A local energy with a node for a linear rotor in an axial field

(a) A linear rotor has H = L² + V with V = −cos θ − 2 cos²θ, in units of its rotational constant. E₀ < E₁ < … are its levels among functions of θ alone. Bound the excited level E₁.
(b) As in (a), with V = −2 cos θ − 2 cos²θ.
(c) As in (a), with V = −4 cos θ − 2 cos²θ.

Bounds are rounded outwards (lower ones down, upper ones up). Gaps and percentages come from the rounded numbers as printed.

(a) Here ∇²ψ = ψ″ + ψ′ cot θ, with weight sin θ. With c = cos θ ∈ [−1, 1], V = −2c² − c.

Let ξ = P exp(−∫W dθ) have one node in 0 < θ < π. States that vanish at ξ's node form a subspace of codimension one, on which Barta's argument works on each side, so E₁ ≥ inf U with U = Hξ/ξ = V + div W − W² + (2WP′ − ∇²P)/P and div W = W′ + W cot θ. W is chosen to cancel the pole, and primes mean d/dθ.

Take P = c − 1/4 and W = (4/15) sin θ. Then
  2WP′ − ∇²P = 8c²/15 + 2c − 8/15 = (8c/15 + 32/15)(c − 1/4)
  V + div W − W² = −434c²/225 − 7c/15 − 16/225
  U = −434c²/225 + c/15 + 464/225
  U − 1/15 = −434c²/225 + c/15 + 449/225 = (c + 1)(449/225 − 434c/225) ≥ 0
so E₁ ≥ 1/15 > 0.06.

Upper bound. The eigenvalues of H on any two-dimensional subspace, its Ritz values, lie above E₀ and E₁ in turn. Take φ = 1 and the orthogonal χ = c. Matrix elements are taken as (g, Hh) = ∫(g′h′ + Vgh). Averaging over the normalized measure, ⟨cⁿ⁺²⟩/⟨cⁿ⟩ = (n + 1)/(n + 3) and odd moments vanish, so ⟨c²⟩ = 1/3 and ⟨c⁴⟩ = 1/5. Then
  (φ, Hφ) = ⟨−2c² − c⟩ = −2/3
  (φ, Hχ) = ⟨−2c³ − c²⟩ = −1/3
  (χ, Hχ) = ⟨−2c⁴ − c³ − c² + 1⟩ = −2/5 − 1/3 + 1 = 4/15
  ‖χ‖² = ⟨c²⟩ = 1/3
The Ritz values solve (E + 2/3)(E − 4/5) = 1/3, so E₀ ≤ −13/15 < −0.86 and E₁ ≤ 1.

So 0.06 ≤ E₁ ≤ 1.00, a gap of 49% of the spacing E₁ − E₀ (1.92). Numerically (uncertified) E₁ ≈ 0.952. On the same scale the lower bound misses it by 46%, and the upper by 2.5%.

(b) With c = cos θ ∈ [−1, 1], V = −2c² − 2c.

Take P = c − 2/5 and W = (10/21) sin θ. Then
  2WP′ − ∇²P = 20c²/21 + 2c − 20/21 = (20c/21 + 50/21)(c − 2/5)
  V + div W − W² = −782c²/441 − 22c/21 − 100/441
  U = −782c²/441 − 2c/21 + 950/441
  U − 2/7 = −782c²/441 − 2c/21 + 824/441 = (1 − c)(782c/441 + 824/441) ≥ 0
so E₁ ≥ 2/7 > 0.285.

Take P = c − 1/2 and W = (2c/5 + 7/15) sin θ. Then
  2WP′ − ∇²P = 4c³/5 + 14c²/15 + 6c/5 − 14/15 = (4c²/5 + 4c/3 + 28/15)(c − 1/2)
  V + div W − W² = 4c⁴/25 + 28c³/75 − 167c²/225 − 36c/25 − 139/225
  U = 4c⁴/25 + 28c³/75 + 13c²/225 − 8c/75 + 281/225
  U − 6/5 = (c + 1)[(c − 1/3)²(4c/25 + 61/200) + (3/200)(c + 1)²] ≥ 0
so E₁ ≥ 6/5 = 1.2.

Upper bound. Take φ = 1 and the orthogonal χ = c. Averaging over the normalized measure, ⟨cⁿ⁺²⟩/⟨cⁿ⟩ = (n + 1)/(n + 3) and odd moments vanish, so ⟨c²⟩ = 1/3 and ⟨c⁴⟩ = 1/5. Then
  (φ, Hφ) = ⟨−2c² − 2c⟩ = −2/3
  (φ, Hχ) = ⟨−2c³ − 2c²⟩ = −2/3
  (χ, Hχ) = ⟨−2c⁴ − 2c³ − c² + 1⟩ = −2/5 − 1/3 + 1 = 4/15
  ‖χ‖² = ⟨c²⟩ = 1/3
The Ritz values solve (E + 2/3)(E − 4/5) = 4/3, so E₀ ≤ 1/15 − √((11/15)² + 4/3) = 1/15 − √421/15 < −1.301 and E₁ ≤ 1/15 + √((11/15)² + 4/3) = 1/15 + √421/15 < 1.435.

So 1.200 ≤ E₁ ≤ 1.435, a gap of 8.5% of the spacing E₁ − E₀ (2.78). Numerically (uncertified) E₁ ≈ 1.3012. On the same scale the lower bounds 0.285 and 1.200 miss it by 37% and 3.6%, and the upper by 4.8%.

(c) With c = cos θ ∈ [−1, 1], V = −2c² − 4c.

Take P = c − 5/8 and W = (40/39) sin θ. Then
  2WP′ − ∇²P = 80c²/39 + 2c − 80/39 = (80c/39 + 128/39)(c − 5/8)
  V + div W − W² = −1442c²/1521 − 76c/39 − 1600/1521
  U = −1442c²/1521 + 4c/39 + 3392/1521
  U − 7/6 = −1442c²/1521 + 4c/39 + 3235/3042 = (c + 1)(1598/1521 − 1442c/1521) + 1/78 ≥ 0
so E₁ ≥ 7/6 > 1.16.

Upper bound. Take φ = 1 and the orthogonal χ = c. Averaging over the normalized measure, ⟨cⁿ⁺²⟩/⟨cⁿ⟩ = (n + 1)/(n + 3) and odd moments vanish, so ⟨c²⟩ = 1/3 and ⟨c⁴⟩ = 1/5. Then
  (φ, Hφ) = ⟨−2c² − 4c⟩ = −2/3
  (φ, Hχ) = ⟨−2c³ − 4c²⟩ = −4/3
  (χ, Hχ) = ⟨−2c⁴ − 4c³ − c² + 1⟩ = −2/5 − 1/3 + 1 = 4/15
  ‖χ‖² = ⟨c²⟩ = 1/3
The Ritz values solve (E + 2/3)(E − 4/5) = 16/3, so E₀ ≤ 1/15 − √((11/15)² + 16/3) = 1/15 − √1321/15 < −2.35 and E₁ ≤ 1/15 + √((11/15)² + 16/3) = 1/15 + √1321/15 < 2.49.

So 1.16 ≤ E₁ ≤ 2.49, a gap of 28% of the spacing E₁ − E₀ (4.67). Numerically (uncertified) E₁ ≈ 1.871. On the same scale the lower bound misses it by 15%, and the upper by 13%.